Klein–Gordon levels of a spinless particle in the soft-core Coulomb potential, from both sides

In the continuum in three dimensions (ħ = c = 1, unit mass), (E − V)²ψ = (1 − ∇²)ψ with V = −1.2/√(r² + 4). Bound the lowest positive E for ℓ = 0, ℓ = 1 and ℓ = 2. Errors are relative to the binding energy 1 − E.

Bounds are rounded outwards (lower ones down, upper ones up). Errors come from the printed numbers.

In each sector, and for any φ(r), completing a square gives 1 − ∇² ≥ M = 1 + φ′ + (2ℓ + 2)φ/r − φ². A solution needs (E − V)² ≥ M somewhere, and V ≤ 0, so E ≥ inf L with L = V + √M. From above, a trial energy E < 1 is at or above the level once ⟨(E − V)²⟩ ≥ 1 + ⟨p²⟩ in some state, so any reduced radial function u gives E ≤ ⟨V⟩ + √(1 + ⟨p²⟩ − ⟨V²⟩ + ⟨V⟩²). From a simple start, and with coefficients from convex optimization, each step adds the term that does best and can be rounded and proved in interval arithmetic, with near ties going to the shorter formula. A few of the others, picked by rank, are compared with it, using unrounded and uncertified optima. The tables give L at a few radii, the lower bound's error, and the time to round and prove it. Errors are measured from the middle of a validated node count's interval.

Take ℓ = 0.
1. With φ = 0.5, M = 1/r + 0.75 and L ≥ 0.693, tightest at r ≈ 2.1.
2. Adding e^(−0.5r) removes 92% of the error. That gain would be 99% as large with r e^(−0.2r) and 44% with r/(0.5 + r). With φ = 0.626 − 0.61e^(−0.5r), M = 1.252/r + 0.608124 − 1.22e^(−0.5r)/r + 1.06872e^(−0.5r) − 0.3721e^(−r) and L ≥ 0.7366, tightest at r ≈ 1.5 and 6.4.
3. Adding r e^(−2r) removes 87% of the error. That gain would be 74% as large with r/√(4 + r²) and 16% with e^(−2r). With φ = 0.614 − 0.553e^(−0.5r) − 0.243r e^(−2r), M = 1.228/r + 0.623004 − 1.106e^(−0.5r)/r + 0.955584e^(−0.5r) − 0.305809e^(−r) − 0.729e^(−2r) + 0.784404r e^(−2r) − 0.268758r e^(−2.5r) − 0.059049r²e^(−4r) and L ≥ 0.73995, tightest at r ≈ 0.64, 2.0 and 4.9.
A node count gives 0.740443 < E < 0.740444.
step | L(0.5) | L(1.4) | L(2.6) | L(4.3) | L(7) | error | time
1 | 1.076 | 0.719 | 0.699 | 0.738 | 0.780 | 18% | 20 ms
2 | 0.7664 | 0.7367 | 0.7412 | 0.7398 | 0.7372 | 1.5% | 80 ms
3 | 0.74103 | 0.74038 | 0.74018 | 0.74006 | 0.74194 | 0.19% | 0.1 s
u = r e^(−0.45r) has ⟨p²⟩ = 81/400 = 0.2025, ⟨V⟩ ≈ −0.34343 and ⟨V²⟩ ≈ 0.13170, so the root is about 1.09030 and E ≤ 0.7469 (2.5%). u = r e^(−0.591√(r² + 4)) has ⟨p²⟩ ≈ 0.214981, ⟨V⟩ ≈ −0.356555 and ⟨V²⟩ ≈ 0.138421, so the root is about 1.097129 and E ≤ 0.74058 (0.053%). The Schrödinger level, near 0.75024 with its rest mass, is too high by about 3.8%.

Take ℓ = 1. As V ≥ −1.2/r, N = ½ + √(2.25 − 1.44) ≈ 1.40000 gives E ≥ N/√(N² + 1.44) ≥ 0.759 (72%).
1. With φ = 0.5, M = 2/r + 0.75 and L ≥ 0.849, tightest at r ≈ 4.5.
2. Adding e^(−0.5r) removes 91% of the error. That gain would be 91% as large with r/√(4 + r²). With φ = 0.495 − 0.385e^(−0.5r), M = 1.98/r + 0.754975 − 1.54e^(−0.5r)/r + 0.57365e^(−0.5r) − 0.148225e^(−r) and L ≥ 0.85906, tightest at r ≈ 2.7 and 7.1.
3. Adding r/√(4 + r²) removes 73% of the error. That gain would be 95% as large with r e^(−2r). With φ = 0.2 − 0.2e^(−0.5r) + 0.2975r/√(4 + r²), M = 0.8/r + 0.96 + 1.4875/√(4 + r²) − 0.119r/√(4 + r²) − 0.8e^(−0.5r)/r + 0.18e^(−0.5r) − 0.08850625r²/(4 + r²) + 0.119r e^(−0.5r)/√(4 + r²) − 0.2975r²/(4 + r²)^(3/2) − 0.04e^(−r) and L ≥ 0.85978, tightest at r ≈ 2.5 and 6.1.
A node count gives 0.8600495 < E < 0.8600496.
step | L(1) | L(3) | L(4.9) | L(7.5) | L(10) | error | time
1 | 1.122 | 0.857 | 0.849 | 0.854 | 0.857 | 7.9% | 10 ms
2 | 0.9105 | 0.85926 | 0.85969 | 0.85909 | 0.85998 | 0.71% | 70 ms
3 | 0.86663 | 0.85990 | 0.85989 | 0.85995 | 0.86084 | 0.19% | 0.1 s
u = r² e^(−0.45r) has ⟨p²⟩ = 81/400 = 0.2025, ⟨V⟩ ≈ −0.23188 and ⟨V²⟩ ≈ 0.06164, so the root is about 1.09299 and E ≤ 0.8612 (0.82%). u = r² e^(−0.515√(r² + 6.25)) has ⟨p²⟩ ≈ 0.2032324, ⟨V⟩ ≈ −0.2337681 and ⟨V²⟩ ≈ 0.0614193, so the root is about 1.0938284 and E ≤ 0.860061 (0.0082%).

Take ℓ = 2. As V ≥ −1.2/r, N = ½ + √(6.25 − 1.44) ≈ 2.69317 gives E ≥ N/√(N² + 1.44) ≥ 0.9134 (13%).
1. With φ = 0.386, M = 2.316/r + 0.851004 and L ≥ 0.9222, tightest at r ≈ 6.9.
2. Adding e^(−0.5r) removes 87% of the error. That gain would be 49% as large with r e^(−r). With φ = 0.3837 − 0.225e^(−0.5r), M = 2.3022/r + 0.85277431 − 1.35e^(−0.5r)/r + 0.285165e^(−0.5r) − 0.050625e^(−r) and L ≥ 0.92343, tightest at r ≈ 4.1 and 8.3.
3. Adding r/(400 + r²) removes 33% of the error. That gain would be 99% as large with r e^(−0.05r). With φ = 0.38 − 0.206e^(−0.5r) + 0.242r/(400 + r²), M = 2.28/r + 0.8556 − 1.236e^(−0.5r)/r + 0.25956e^(−0.5r) + 1.694/(400 + r²) − 0.18392r/(400 + r²) − 0.042436e^(−r) + 0.099704r e^(−0.5r)/(400 + r²) − 0.542564r²/(400 + r²)² and L ≥ 0.92349, tightest at r ≈ 4.3 and 10.
A node count gives 0.923610191 < E < 0.923610192.
step | L(3) | L(5.6) | L(8.6) | L(13) | L(20) | error | time
1 | 0.9412 | 0.9227 | 0.9225 | 0.9232 | 0.9236 | 1.8% | 30 ms
2 | 0.92451 | 0.92353 | 0.92343 | 0.92372 | 0.92411 | 0.24% | 0.1 s
3 | 0.92511 | 0.92358 | 0.92351 | 0.92352 | 0.92355 | 0.16% | 0.1 s
u = r³ e^(−0.38r) has ⟨p²⟩ = 0.1444, ⟨V⟩ ≈ −0.1446266 and ⟨V²⟩ ≈ 0.0240320, so the root is about 1.0683093 and E ≤ 0.923683 (0.095%). u = r³ e^(−0.391√(r² + 4)) has ⟨p²⟩ ≈ 0.142833190, ⟨V⟩ ≈ −0.144062922 and ⟨V²⟩ ≈ 0.023660309, so the root is about 1.067673642 and E ≤ 0.92361072 (0.00069%).

Without the node counts, the best bounds above put the steps from one of these levels to the next between 0.11920 and 0.12012, and between 0.06342 and 0.06384.